Temple and Schur bounds for Cr₃V₂ as a strip of 3 edge-sharing triangles

Sites 1, 3, 5 are Cr³⁺ (s = 3/2); sites 2, 4 are V⁴⁺ (s = 1/2). H = Σ J Sᵢ·Sⱼ over 7 bonds (model values, cm⁻¹):
J = 200 on 2–4
J = 25 on 1–3
J = 20 on 3–5
J = 11 on 1–2
J = 10 on 2–3, 3–4, 4–5
Bound E(S), the lowest energy of total spin S, and find the ground state's spin.

Bounds are rounded outwards (lower ones down, upper ones up), and the squared elements w and the terms of Schur's sum are rounded up. Errors and differences come from the printed numbers.

With S(…) summing spins, H is H₀ = 20 S(1,5)·S₃ + 200 S₂·S₄ + 10 S(1,3,5)·S(2,4) plus V = S₁·S₂ + 5 S₁·S₃ − 10 S₁·S₄ − 10 S₂·S₅. If S(1,5), S(1,3,5) and S(2,4) have spins a, b and c, H₀ has Kambe's levels ε = −10 a(a+1) + 5 b(b+1) + 95 c(c+1) + 5 S(S+1) − 187.5. Piece by piece,
  S₁·S(2,3) ≥ −(3/2)×(2 + 1) = −4.5
  4 S₁·S₃ ≥ −4×(3/2)×(3/2 + 1) = −15
  −10 S₁·S₄ ≥ −10×(3/2)×(1/2) = −7.5
  −10 S₂·S₅ ≥ −10×(1/2)×(3/2) = −7.5
Pairs in several pieces get their full J: 4 + 1 = 5 on 1–3. So V ≥ −4.5 − 15 − 7.5 − 7.5 = −34.5.

By Weyl, a sector's nth level is at least its nth ε − 34.5; ρ is this bound for n = 2. Its first Kambe state has ⟨H⟩ = η ≥ E, where each bond of V adds J × projection factors × the dot product of the groups it joins. V's squared elements w to other states follow from 6j symbols, and only nonzero ones are listed. Temple gives E ≥ η − Σw/(ρ − η) if η < ρ. The Schur complement gives E ≥ L if L < ρ and Σ w/(ε − 34.5 − L) ≤ η − L.

S = 3/2, 13 multiplets: (a, b, c) = (3, 3/2, 0) at ε = −270, (2, 3/2, 0) at −210, (1, 3/2, 0) at −170, (0, 3/2, 0) at −150, …
  η = −270 + 0 + 5×(1/2)×(−6) + 0 + 0 = −285, and ρ = −244.5.
  To (2, 3/2, 0) at −210: w = 5²×63/80 < 19.69
  To (3, 3/2, 1) at −80: w = (1 + 10 − 10)²×3/5 = 0.6
  To (3, 5/2, 1) at −55: w = (1 + 10 − 10)²×3/20 = 0.15
  To (2, 1/2, 1) at −35: w = (1 + 10 + 10)²×21/160 < 57.89
  To (2, 3/2, 1) at −20: w = (1 + 10 + 10)²×21/400 < 23.16
  To (2, 5/2, 1) at 5: w = (1 + 10 + 10)²×3/800 < 1.654
  Temple: E ≥ −285 − 103.144/40.5 ≥ −287.547.
  Schur: L = −285.855 works, as 19.69/41.355 + 0.6/171.355 + 0.15/196.355 + 57.89/216.355 + 23.16/231.355 + 1.654/256.355 ≤ 0.4762 + 0.0036 + 0.0008 + 0.2676 + 0.1002 + 0.0065 = 0.8549 ≤ 0.855.

S = 1/2, 8 multiplets: (a, b, c) = (2, 1/2, 0) at ε = −240, (1, 1/2, 0) at −200, (3, 3/2, 1) at −95, (2, 1/2, 1) at −50, …
  η = −240 + 0 + 5×(1/2)×(−9/2) + 0 + 0 = −251.25, and ρ = −234.5.
  To (1, 1/2, 0) at −200: w = 5²×3/4 = 18.75
  To (3, 3/2, 1) at −95: w = (1 + 10 + 10)²×21/80 < 115.8
  To (2, 1/2, 1) at −50: w = (1 + 10 − 10)²×3/16 = 0.1875
  To (2, 3/2, 1) at −35: w = (1 + 10 − 10)²×3/16 = 0.1875
  To (1, 1/2, 1) at −10: w = (1 + 10 + 10)²×1/4 = 110.25
  To (1, 3/2, 1) at 5: w = (1 + 10 + 10)²×1/20 = 22.05
  Temple: E ≥ −251.25 − 267.225/16.75 ≥ −267.204.
  Schur: L = −253.782 works, as 18.75/19.282 + 115.8/124.282 + 0.1875/169.282 + 0.1875/184.282 + 110.25/209.282 + 22.05/224.282 ≤ 0.9725 + 0.9318 + 0.0012 + 0.0011 + 0.5269 + 0.0984 = 2.5319 ≤ 2.532.

S = 5/2, 12 multiplets: (a, b, c) = (3, 5/2, 0) at ε = −220, (2, 5/2, 0) at −160, (1, 5/2, 0) at −120, (3, 3/2, 1) at −55, …
  η = −220 + 0 + 5×(1/2)×(−7/2) + 0 + 0 = −228.75, and ρ = −194.5.
  To (2, 5/2, 0) at −160: w = 5²×8/5 = 40
  To (3, 3/2, 1) at −55: w = (1 + 10 − 10)²×1/10 = 0.1
  To (3, 5/2, 1) at −30: w = (1 + 10 − 10)²×289/560 < 0.5161
  To (2, 3/2, 1) at 5: w = (1 + 10 + 10)²×7/50 = 61.74
  To (3, 7/2, 1) at 5: w = (1 + 10 − 10)²×15/112 < 0.134
  To (2, 5/2, 1) at 30: w = (1 + 10 + 10)²×8/175 = 20.16
  To (2, 7/2, 1) at 65: w = (1 + 10 + 10)²×1/560 = 0.7875
  Temple: E ≥ −228.75 − 123.4376/34.25 ≥ −232.355.
  Schur: L = −230.273 works, as 40/35.773 + 0.1/140.773 + 0.5161/165.773 + 61.74/200.773 + 0.134/200.773 + 20.16/225.773 + 0.7875/260.773 ≤ 1.1182 + 0.0008 + 0.0032 + 0.3076 + 0.0007 + 0.0893 + 0.0031 = 1.5229 ≤ 1.523.

Diagonalization certifies −285.65042 ≤ E(3/2) ≤ −285.65041. Errors from that upper end, relative to η − E ≈ −285 + 285.65041 = 0.65041, with Schur and Ritz keeping the lowest Kambe states exactly:
  Weyl: ≥ −304.5 (2898%)
  Temple: ≥ −287.547 (292%)
  1 state: ≥ −285.855 (31%), ≤ −285 (100%)
  2 states: ≥ −285.676 (3.9%), ≤ −285.290 (55%)
  3 states: ≥ −285.675 (3.8%), ≤ −285.292 (55%)
  5 states: ≥ −285.674 (3.6%), ≤ −285.293 (55%)
  10 states: ≥ −285.65063 (0.034%), ≤ −285.6485 (0.29%)
  12 states: ≥ −285.65044 (<0.01%), ≤ −285.65028 (0.020%)
With the true second level, about −219.85, in place of ρ, Temple's formula would give −285 − 103.144/65.15 ≈ −286.583, an error of 143%.

For other spins Weyl gives E(7/2) ≥ −184.5 from (3, 7/2, 0), E(9/2) ≥ −94.5 from (3, 9/2, 0), E(11/2) ≥ 150.5 from (3, 9/2, 1). So S = 3/2 is lowest, by between −253.782 + 285.65041 = 31.86841 and −251.25 + 285.65042 = 34.40042 cm⁻¹.